Is there a bond in the 5dπ state of LiH³⁺?

An electron in ℝ³ has H = −½Δ − 3/r_A − 1/r_B in atomic units, with A and B fixed R apart. In ξ = (r_A+r_B)/R and η = (r_B−r_A)/R, the level that becomes 5d in the united atom, 5dπ, has axial angular momentum m = 1, 2 nodes in ξ and one node in η. With its energy E(R), does W = E + 3/R have a well, or dip under its limit at infinite R?

Bounds are rounded outwards (lower ones down, upper ones up), with distances after "good to" rounded up. The percentage and the limit on t come from the printed numbers, and are rounded down.

4pπ and 5dπ never cross, so at large R they end at −9/32 (n = 4 on A) and −9/50 (n = 5 on A), 5dπ with parabolic numbers n₁ = 2, n₂ = 1. There W ≈ −9/50 + 2/R + 5/(2R²) + 25/R³ (uncertified), which repels at long range through the charges 1 and 2 of the fragments.

With E = −2p²/R², 2r_Ar_B(H−E) is the sum of X = −∂(ξ²−1)∂ + 1/(ξ²−1) + p²(ξ²−1) − 4Rξ on ξ > 1 and Y = −∂(1−η²)∂ + 1/(1−η²) + p²(1−η²) − 2Rη on |η| < 1. X's third eigenvalue α and Y's second β grow with p and cancel at the level, so 5dπ lies above a trial energy exactly when α + β > 0 there. On Laguerre and Legendre series, X and Y are diagonal plus a sum of squares. Dropping the squares beyond a cut gives exact floors under α and β, and zeroing the coefficients beyond it gives ceilings. At R = 120, cuts at N Laguerre and L Legendre terms give:
N | L | W ≥ | W ≤ | above −9/50?
4 | 15 | −0.1898 | −0.1477 | undecided
4 | 17 | −0.1854 | −0.1563 | undecided
4 | 19 | −0.1732 | −0.1607 | yes
4 | 21 | −0.1657 | −0.1625 | yes
4 | 24 | −0.1634 | −0.1630 | yes
4 | 27 | −0.1632 | −0.1631 | yes

By the virial theorem the product RE falls as R grows, with slope −⟨−½Δ⟩. So a floor under E at R keeps W ≥ −9/50 inwards as far as (RE + 3)/(−9/50). From R = 120:
E(120) ≥ −0.189, so RW ≥ 120×(−0.189) + 3 = −19.68, good to 110.
E(110) ≥ −0.189, so RW ≥ 110×(−0.189) + 3 = −17.79, good to 99.
E(99) ≥ −0.19, so RW ≥ 99×(−0.19) + 3 = −15.81, good to 88.
E(88) ≥ −0.192, so RW ≥ 88×(−0.192) + 3 = −13.896, good to 78.
E(78) ≥ −0.193, so RW ≥ 78×(−0.193) + 3 = −12.054, good to 67.
E(67) ≥ −0.195, so RW ≥ 67×(−0.195) + 3 = −10.065, good to 56.
E(56) ≥ −0.197, so RW ≥ 56×(−0.197) + 3 = −8.032, good to 45.
E(45) ≥ −0.201, so RW ≥ 45×(−0.201) + 3 = −6.045, good to 34.
E(34) ≥ −0.207, so RW ≥ 34×(−0.207) + 3 = −4.038, good to 23.
E(23) ≥ −0.218, so RW ≥ 23×(−0.218) + 3 = −2.014, good to 12.
E(12) ≥ −0.244, so RW ≥ 12×(−0.244) + 3 = 0.072, which isn't negative.
These 11 steps (0.1 s) prove W ≥ −9/50 for all R ≤ 120. They exclude neither a well above −9/50 nor one beyond 120. The 2/R alone would allow steps of 2/(9/50) ≈ 11.1; the first is 10, and the shortest but the last 10.

At R = 120, E ≤ −0.18814 lies at least 0.00814 under −9/50, which is at least 32.5% of the repulsion 3/120. Multiplying both charges by t and dividing R by t multiplies E by t² and the repulsion by t³, so 5dπ would dip under its limit for t < 0.325.